Ising model on the three-layer fcc(100) film, with J₁, J₁′, J₁″ and J₂

The infinite three-layer fcc(100) film consists of the integer points (x, y, z) with x + y + z even and z = 0, 2 (type A) or 1 (type B), with metric R² = x² + y² + z². Each site has a spin σ = ±1, and H = Σ J σᵢσⱼ, counting each pair once, with couplings labelled by symmetry class.

class | R² | example | pairs per site
1 | 2 | (0,0,0) to (1,0,1), A–B | 8/3
1′ | 2 | (0,0,0) to (1,1,0), A–A | 4/3
1″ | 2 | (1,0,1) to (0,1,1), B–B | 2/3
2 | 4 | (0,0,0) to (2,0,0), A–A, Δz = 0 | 4/3

Bound the ground-state energy per site, E₀, for (J₁, J₁′, J₁″, J₂) = (5, 5, −1, 3), (−6, 3, 4, 5), (4, 2, 3, 1) and (−4, −3, 1, 2).

With spatial averages C = ⟨σᵢσⱼ⟩, the energy per site is E = (8/3)J₁C₁ + (4/3)J₁′C₁′ + (2/3)J₁″C₁″ + (4/3)J₂C₂. An inequality that holds in every state of a small cluster can be averaged over all the cluster's symmetry images. That makes it a linear constraint on these moments in any configuration, periodic or not. Below, a, b, c, … are the values on a cluster's sites, in order, and brackets give the classes of their pairs. Each step adds a constraint that the last optimum violates, and minimizes E again. The steps were picked from a wider search, with the final certificate known.

For (5, 5, −1, 3), E = (40/3)C₁ + (20/3)C₁′ − (2/3)C₁″ + 4C₂. Term by term, E ≥ −74/3 at the moments (C₁, C₁′, C₁″, C₂) = (−1, −1, 1, −1).
On the equilateral triangle a (0,0,0), b (1,1,0), c (1,0,1) [ac, bc in class 1; ab in 1′], ⟨(a+b+c)²⟩ = 3 + 4C₁ + 2C₁′ ≥ 1, as the sum is odd, so L₁ = 1 + 2C₁ + C₁′ ≥ 0. It was −2 at the last optimum; now linear programming gives E ≥ −34/3 at (−1, 1, 1, −1).
On the right triangle a (0,0,0), b (2,0,0), c (1,0,1) [ac, bc in 1; ab in 2], (a+b+c)² ≥ 1 gives L₂ = 1 + 2C₁ + C₂ ≥ 0. It was −2, but (0, −1, 1, −1) still reaches −34/3.
On (0,0,0), (2,0,0), (1,1,0) [ac, bc in 1′; ab in 2], (a+b+c)² ≥ 1 gives L₃ = 1 + 2C₁′ + C₂ ≥ 0. It was −2; now E ≥ −26/3 at (−1/3, −1/3, 1, −1/3).
On a (1,−1,0), b (0,0,0), c (2,0,0), d (1,1,0), e (1,0,1) [ae, be, ce, de in 1; ab, ac, bd, cd in 1′; ad, bc in 2], ⟨(a+b+c+d+e)²⟩ = 5 + 8C₁ + 8C₁′ + 4C₂ ≥ 1, so L₄ = 1 + 2C₁ + 2C₁′ + C₂ ≥ 0. It was −2/3; now E ≥ −22/3 at (−1/2, 0, 1, 0).
The certificate is E + 22/3 = (8/3)L₁ + 2L₂ + 2L₄ + (2/3)(1 − C₁″), in which no term is negative. From above, a search of periodic cells suggests σ = −1 only at (0,0,0), (1,0,1), (0,1,1), (1,2,1), (0,3,1), (1,1,2), with periods (2,2,0), (2,−2,0) (12-site cell). Per cell 24 of 32, 8 of 16, 0 of 8 and 8 of 16 pairs are antiparallel, which matches the optimum, so E₀ = −22/3.
Relative to the ordering energy (a uniformly random configuration’s energy minus this one’s), 22/3, the gap went 236%, 55%, 55%, 18%, 0, and dropping one constraint reopens it to 36% (L₁), 55% (L₂) or 18% (L₄). The simpler choice of σ = +1 on type A and σ = −1 on type B has moments (−1, 1, 1, 1), so the certificate's nonzero term is L₄ = 2, and it lies 2·2 = 4 above the lower bound.

For (−6, 3, 4, 5), E = −16C₁ + 4C₁′ + (8/3)C₁″ + (20/3)C₂. With L₁ to L₄, E ≥ −76/3 at (1, 0, −1, −1).
On the sites of L₂, (a+b−c)² ≥ 1 gives L₅ = 1 − 2C₁ + C₂ ≥ 0. It was −2; now E ≥ −16 at (1, −1, −1, 1).
On (0,0,0), (1,0,1), (0,1,1) [ab, ac in 1; bc in 1″], (b+c−a)² ≥ 1 gives L₆ = 1 − 2C₁ + C₁″ ≥ 0. It was −2; now E ≥ −32/3 at (1, −1, 1, 1).
On the sites of L₁, (a+b−c)² ≥ 1 gives L₇ = 1 − 2C₁ + C₁′ ≥ 0. It was −2; now E ≥ −88/9 at (1/3, −1/3, −1/3, −1/3).
On the sites of L₄, ⟨(a+b+c+d−e)²⟩ = 5 − 8C₁ + 8C₁′ + 4C₂ ≥ 1, so L₈ = 1 − 2C₁ + 2C₁′ + C₂ ≥ 0. It was −2/3; now E ≥ −28/3 at (0, 0, −1, −1).
The certificate is E + 28/3 = (14/3)L₅ + (4/3)L₆ + 2L₈ + (4/3)(1 + C₁″). Take σ = −1 only at (0,0,0), (1,3,0), (1,0,1), (1,2,1), (0,0,2), (1,3,2), with periods (2,2,0), (2,−2,0) (12-site cell). Per cell 16 of 32, 8 of 16, 8 of 8 and 16 of 16 pairs are antiparallel, which matches the optimum, so E₀ = −28/3.
Relative to the ordering energy, 28/3, the gap went 171%, 71%, 14%, 4.8%, 0, and dropping one constraint reopens it to 71% (L₅), 14% (L₆) or 4.8% (L₈). For general couplings the multipliers are (4J₂ − 2J₁′)/3 on L₅, (−4J₁ − 4J₂)/3 on L₆, 2J₁′/3 on L₈ and (4J₁ + 2J₁″ + 4J₂)/3 on (1 + C₁″). Varying J₁″ alone, the proof holds for J₁″ ≥ 2.

For (4, 2, 3, 1), E = (32/3)C₁ + (8/3)C₁′ + 2C₁″ + (4/3)C₂. With L₁ to L₈, E ≥ −26/3 at (−1, 1, −1, 1).
On the sites of L₆, (a+b+c)² ≥ 1 gives L₉ = 1 + 2C₁ + C₁″ ≥ 0. It was −2; now E ≥ −16/3 at (−1/2, 0, 0, 0).
The certificate is E + 16/3 = 2L₁ + L₂ + (1/3)L₄ + 2L₉. Take σ = −1 only where 2x + y ≡ 0, 1 mod 4 (12-site cell). Per cell 24 of 32, 8 of 16, 4 of 8 and 8 of 16 pairs are antiparallel, which matches the optimum, so E₀ = −16/3.
Relative to the ordering energy, 16/3, the gap went 63%, 0, and dropping one constraint reopens it to 38% (L₁), 38% (L₂), 4.2% (L₄) or 63% (L₉). For general couplings the multipliers are (4J₁ − 2J₁″ − 4J₂)/3 on L₁, (2J₁ − 2J₁′ − J₁″ + 2J₂)/3 on L₂, (2J₁′ + J₁″ + 2J₂ − 2J₁)/3 on L₄ and 2J₁″/3 on L₉. Varying J₂ alone, the proof holds for 1/2 ≤ J₂ ≤ 5/2. Below 1/2 the structure is beaten by σ = +1 on type A and σ = −1 on type B, with moments (−1, 1, 1, 1). Above 5/2 it is beaten by σ = −1 only at (0,0,0), (1,3,0), (1,0,1), (1,2,1), (0,0,2), (1,3,2), with periods (2,2,0), (2,−2,0) (12-site cell), with moments (0, 0, −1, −1).

For (−4, −3, 1, 2), E = −(32/3)C₁ − 4C₁′ + (2/3)C₁″ + (8/3)C₂. With L₁ to L₉, E ≥ −34/3 at (1, 1, 1, 1).
The certificate is E + 34/3 = (8/3)L₅ + (2/3)L₆ + 4(1 − C₁) + 4(1 − C₁′). Take σ = +1 everywhere. Per cell 0 of 8, 0 of 4, 0 of 2 and 0 of 4 pairs are antiparallel, which matches the optimum, so E₀ = −34/3.
Relative to the ordering energy, 34/3, dropping one constraint reopens the gap to 47% (L₅) or 12% (L₆). As C₂ = 1 + L₅ − 2(1 − C₁), and C₂ ≤ 1 always, any configuration within ε of E₀ has 1 − (1/2)ε ≤ C₂ ≤ 1.

The searches whose results were kept took 0.6 s.